Ground-state energy of soft matter in 6 dimensions with the double-Gaussian potential exp(−r²) − 0.25 exp(−3r²)

Identical classical particles lie in 6 dimensions at mean density 1, with the pair energy v(r) = exp(−r²) − 0.25 exp(−3r²). They may coincide. Bound e₀, the infimum of the energy per particle e over all periodic configurations, with any cell and any number of particles in it.

Bounds are rounded outwards (lower ones down, upper ones up). Unless stated otherwise, gaps come from the printed bounds.

Poisson summation gives, for any smooth and rapidly falling radial h,
e = [ĥ(0) − h(0)]/2 + ½ Σ n (v − h)(r) + ½ Σ m ĥ(k),
where n is the mean number of partners at distance r, m ≥ 0 is the Bragg intensity at |k| > 0 (1 for each reciprocal vector of a lattice), and transforms use exp(−2πik·x). The first term is Cohn and Kumar's bound if h ≤ v and ĥ ≥ 0. Numerically v̂(0) = 30.7192, and v̂ dips to −0.011 at k = 0.94, so h = v isn't allowed. The E₆* crystal has its first Bragg shell at 1.290, and putting that at the dip would take (1.290/0.94)⁶ = 6.7 particles per site.

The best trial crystal from a wider scan, and four of its rivals, with each pair on a site costing v(0) = 0.75. Both v and e use the unrounded r, and e covers all shells, with the tail bounded.
crystal | per site | first three r (n) on other sites | v(r) | e, at most
E₆* | 9 | 1.825 (486), 2.235 (648), 2.886 (3888) | 0.0358, 0.00676, 0.000242 | 14.4140
E₆* | 10 | 1.857 (540), 2.275 (720), 2.937 (4320) | 0.0317, 0.00566, 0.000180 | 14.4196
E₆* | 8 | 1.79 (432), 2.192 (576), 2.83 (3456) | 0.0406, 0.00820, 0.000333 | 14.4259
E₆ | 9 | 1.861 (648), 2.632 (2430), 3.224 (6480) | 0.0313, 0.000980, 3.07×10⁻⁵ | 14.4332
E₆ | 10 | 1.894 (720), 2.679 (2700), 3.281 (7200) | 0.0277, 0.000765, 2.12×10⁻⁵ | 14.4408

A certificate of degree 3. With x = 0.3πr² and y = πk²/0.3, the transform takes x, x², x³ times e⁻ˣ to 3 − y, 12 − 8y + y², 60 − 60y + 15y² − y³ times 0.3^(−3) e⁻ʸ. So
h = (0.7496 + 0.04289x − 0.006095x² − 0.0006616x³) e⁻ˣ has
ĥ = 0.3^(−3) (0.765434 + 0.045566y − 0.016019y² + 0.0006616y³) e⁻ʸ.
Interval arithmetic proves h ≤ v and ĥ ≥ 0. It's nearly tight at r = 0 (v = 0.7500, h = 0.7496), r = 2.14 (v = 0.01026, h = 0.01025) and k = 1.21 (ĥ = 6.7×10⁻⁷). With ĥ(0) = 28.349 it gives e₀ ≥ 13.79.

Higher degrees, verified in the same way, with the best of five widths. Gaps are relative to the correlation energy, 0.9456, by which the upper bound undercuts the 15.3596 of uncorrelated particles. The shells (uncertified) are the first with a weight over 0.001 in the relaxed optimum, the cheapest n, m ≥ 0 that obey Poisson's formula to that degree. No configuration need have them.
degree | x/πr² | r (n) | k (m) | lower bound | gap | seconds (for that width)
3 | 0.3 | 0 (11.1), 2.142 (1899) | 1.208 (2.44×10⁴) | 13.815 | 63% | 0.04
7 | 0.5 | 0 (9.21), 1.939 (877), 2.856 (4636) | 0.895 (87.3), 1.35 (637) | 14.3370 | 8.1% | 0.06
15 | 0.5 | 0 (8.91), 1.927 (847), 2.853 (4804) | 0.898 (85.5), 1.328 (484) | 14.3548 | 6.3% | 0.09
27 | 0.5 | 0 (8.88), 1.926 (842), 2.845 (4619) | 0.898 (85.3), 1.326 (468) | 14.3556 | 6.2% | 0.1
Degree 41 gave no better verified bound. So 14.3556 ≤ e₀ ≤ 14.4140.

The gap, from unrounded values, shell by shell in the best trial state:
shell | n or m | share of gap
r = 0 | 8 | under 0.1%
r = 1.825 | 486 | 34.7%
r = 2.235 | 648 | 50.9%
k = 0.895 | 72 | 0.3%
k = 1.265 | 270 | 8.1%
k = 1.55 | 720 | 2.1%
Farther shells supply 3.9%.

The last h also proves e₀ ≥ 14.7306ρ − 0.375 at every density ρ. If no two particles are closer than r₀, h ≤ v is only needed beyond it, and degree 41 gives e ≥ 14.3603 for r₀ = 0.05, e ≥ 14.3738 for r₀ = 0.1 and e ≥ 14.4246 for r₀ = 0.2. So no configuration that keeps all particles 0.2 apart can reach e₀.